Moment hierarchy for the transverse-field Ising antiferromagnet on the triangle-decorated diamond lattice, J = (1, 1), h = 0.4

Spins 1/2 with Pauli matrices X, Y, Z sit on the infinite diamond lattice with an extra site joined to both ends of every bond. Its 3D cell has six sites (A1, A2, B1 to B4), and A2(1,0,0) is A2 shifted by (1,0,0) cells. Each cell's twelve bonds form two symmetry classes:
class 1, J₁ = 1: A1–A2, A1–A2(1,0,0), A1–A2(0,1,0), A1–A2(0,0,−1) (original bonds, making a connected net)
class 2, J₂ = 1: A1–B1, A1–B2(0,0,−1), A1–B3, A1–B4(1,0,0), A2–B1(0,−1,0), A2–B2, A2–B3, A2–B4 (making a connected net)
H = Σ J ZᵢZⱼ − h Σ Xᵢ counts each bond once, with h = 0.4. Bound the ground-state energy per site, e.

Bounds and proved ranges are rounded outwards (lower ends down, upper ends up). Gaps and percentages come from the printed numbers.

Let z₁, z₂ be the means of ⟨ZZ⟩ over each class and x(A), x(B) those of ⟨X⟩ over each letter's sites. Then e = (2/3)z₁ + (4/3)z₂ − (2/15)x(A) − (4/15)x(B). Squares give a first bound. Products are symmetrized, so that anticommuting strings cancel, and a string outside H is bounded by ±1.
Call A1 site 0 and A2, A2(1,0,0), A2(0,1,0), A2(0,0,−1), B1, B3, B2(0,0,−1), B4(1,0,0) sites 1 to 8, with T₁ = Z₀Z₁+Z₀Z₂+Z₀Z₃+Z₀Z₄, T₂ = Z₀Z₅+Z₀Z₆+Z₀Z₇+Z₀Z₈ and T₃ = X₀. For V = −1.19 − 0.11 T₁ − 0.06 T₂ + T₃,
  0 ≤ V² = 1.4161 + 0.2618 T₁ + 0.1428 T₂ − 2.38 T₃ + 0.0121 T₁² + 0.0132 T₁T₂ − 0.22 T₁T₃ + 0.0036 T₂² − 0.12 T₂T₃ + T₃².
On average T₁ = 4z₁, T₂ = 4z₂, T₃ = x(A), T₁² ≤ 16, T₁T₂ ≤ 12 + 4z₂, T₁T₃ = 0, T₂² ≤ 16, T₂T₃ = 0 and T₃² = 1, so 1.0472 z₁ + 0.624 z₂ − 2.38 x(A) ≥ −2.8257.
Call B1 site 0 and A1, A2(0,1,0) sites 1 to 2, with T₁ = Z₀Z₁+Z₀Z₂ and T₂ = X₀. For V = 1.07 + T₁ − 0.41 T₂,
  0 ≤ V² = 1.1449 + 2.14 T₁ − 0.8774 T₂ + T₁² − 0.82 T₁T₂ + 0.1681 T₂².
On average T₁ = 2z₂, T₂ = x(B), T₁² = 2 + 2z₁, T₁T₂ = 0 and T₂² = 1, so 2z₁ + 4.28 z₂ − 0.8774 x(B) ≥ −3.313.
Multiplying by 0.05602 and 0.3034 and adding gives e ≥ −1.16346 + R, with the remainder R = 0.00121 z₁ − 0.00018 z₂ − 0.000006 x(A) − 0.00047 x(B) (rounded away from zero). Since z₁ ≥ −1, z₂ ≤ 1, x(A) ≤ 1 and x(B) ≤ 1, R ≥ −0.00187. So e ≥ −1.1654.

Any state bounds e from above. These repeat a unit along the given cell vectors, perhaps with commuting or disjoint gates on top, so that interval arithmetic can evaluate them on the infinite lattice.
optimized unit | repeated by | e ≤
six unentangled spins | (1,0,0) (0,1,0) (0,0,1) | −0.94 + 10⁻⁶
six spins with 12 commuting gates exp(−iθSᶻSᶻ), one a bond, in local axes | (1,0,0) (0,1,0) (0,0,1) | −0.9419
one 12-site cluster | (1,0,0) (1,−1,1) (0,1,1) | −0.9420
one 12-site cluster joined by three 4-site gates | (1,0,0) (0,1,2) (0,1,0) | −0.9440

The matrix ⟨P†Q⟩ over any list of operators is positive semidefinite in every state. A ground state averaged over symmetries keeps its energy, so entries can be equated under translations and 48 point operations, and many vanish or coincide by spin symmetries and time reversal. Optimizing over the remaining entries, or moments, is a semidefinite program, whose dual certificate is verified in interval arithmetic. Lists are centred on A1 and B1, with 1 included, and reach is the sum of an operator's sites' distances from the centre, in bonds. For example, with A1, A2, B1, A2(1,0,0) as sites 0 to 3, the matrix's real part includes
P \ Q | Z₀ | Z₁ | Z₂ | Z₃ | iY₀
Z₀ | 1 | z₁ | z₂ | z₁ | x(A)
Z₁ | z₁ | 1 | ⟨Z₁Z₂⟩ | ⟨Z₁Z₃⟩ | 0
Z₂ | z₂ | ⟨Z₁Z₂⟩ | 1 | ⟨Z₁Z₂⟩ | 0
Z₃ | z₁ | ⟨Z₁Z₃⟩ | ⟨Z₁Z₂⟩ | 1 | 0
iY₀ | x(A) | 0 | 0 | 0 | 1

rung | operators added (how many at each centre) | moments | e ≥ | relative gap to −0.9440 | uncertified z₁, z₂, x(A), x(B) | seconds
1 | X, Y, Z to reach 1 (27+9); H's own bond strings to reach 1 (8+2) | 23 | −1.0838 | 15% | −0.57, −0.40, 0.26, 0.49 | <0.1
2 | X, Y, Z to reach 3 (279+153); H's own bond strings to reach 5 (120+57) | 438 | −0.9777 | 3.6% | −0.69, −0.15, 0.50, 0.92 | 2
3 | other Pauli strings on bonds to reach 2 (96+24) | 840 | −0.9461 | 0.22% | −0.92, −0.03, 0.20, 0.98 | 4
4 | H's own bond strings to reach 6 (156+81); other Pauli strings on bonds to reach 4 (384+168) | 1901 | −0.9453 | 0.14% | −0.93, −0.03, 0.19, 0.98 | 20

Starting from rung 3's −0.9461, each group of operators is either dropped or extended by one shell, and the extensions' gains were used to choose rung 4:
operators | e ≥ if dropped | next reach (how many) | moments | e ≥ if extended
X, Y, Z | −0.9472 | 4 (585+387) | 1410 | −0.9460
H's own bond strings | −1.0602 | 6 (156+81) | 922 | −0.9461
other Pauli strings on bonds | −0.9777 | 3 (288+120) | 1445 | −0.9454
Dropping H's own bond strings costs most, 0.1141 or 5433% of that rung's gap. Of the extensions that were run, that of other Pauli strings on bonds gains most, 0.0007 or 33% of that rung's gap.

Rung 4 raises the −1.1654 worked out above to −0.9453, with a separate certificate that isn't printed. So −0.9453 ≤ e ≤ −0.9440. Minimizing and maximizing a mean under rung 3 and e ≤ −0.9440 bounds it too.
symmetry-averaged mean | rung 4, uncertified | best trial state | proved range
z₁ | −0.927 | −0.949 | −0.977 to −0.831
z₂ | −0.030 | −0.019 | −0.076 to −0.007
x(A) | 0.188 | 0.162 | not run
x(B) | 0.982 | 0.990 | 0.944 to 0.998
ZZ on A1–B2 (2 steps) | 0.001 | not run | −0.023 to 0.035
ZZ on A1–A1(1,0,0) (2 steps) | 0.927 | not run | 0.808 to 0.977
ZZ on A1–A2(1,1,0) (3 steps) | −0.919 | not run | −0.978 to −0.767
ZZ on A1–B1(1,0,0) (3 steps) | −0.001 | not run | not run
ZZ on A1–B2(1,1,0) (4 steps) | −0.003 | not run | not run

At other values of h, rung 3 and a state with commuting gates, its repeating unit and angles chosen afresh for each row, give these bounds, beside the rung's uncertified means:
h | e ≥ | e ≤ | relative gap | z₁ | z₂ | x(A) | x(B) | ZZ on A1–B2
0 | −0.6667 | −0.6666 | 0.015% | −0.31 | −0.35 | 0.00 | 0.00 | 0.11
0.2 | −0.8043 | −0.8021 | 0.27% | −0.95 | −0.03 | 0.14 | 0.98 | 0.003
0.6 | −1.0921 | −1.0858 | 0.58% | −0.89 | −0.04 | 0.26 | 0.98 | 0.01
0.8 | −1.2421 | −1.2338 | 0.67% | −0.85 | −0.05 | 0.32 | 0.98 | 0.01
1.2 | −1.5540 | −1.5417 | 0.80% | −0.75 | −0.07 | 0.45 | 0.98 | 0.01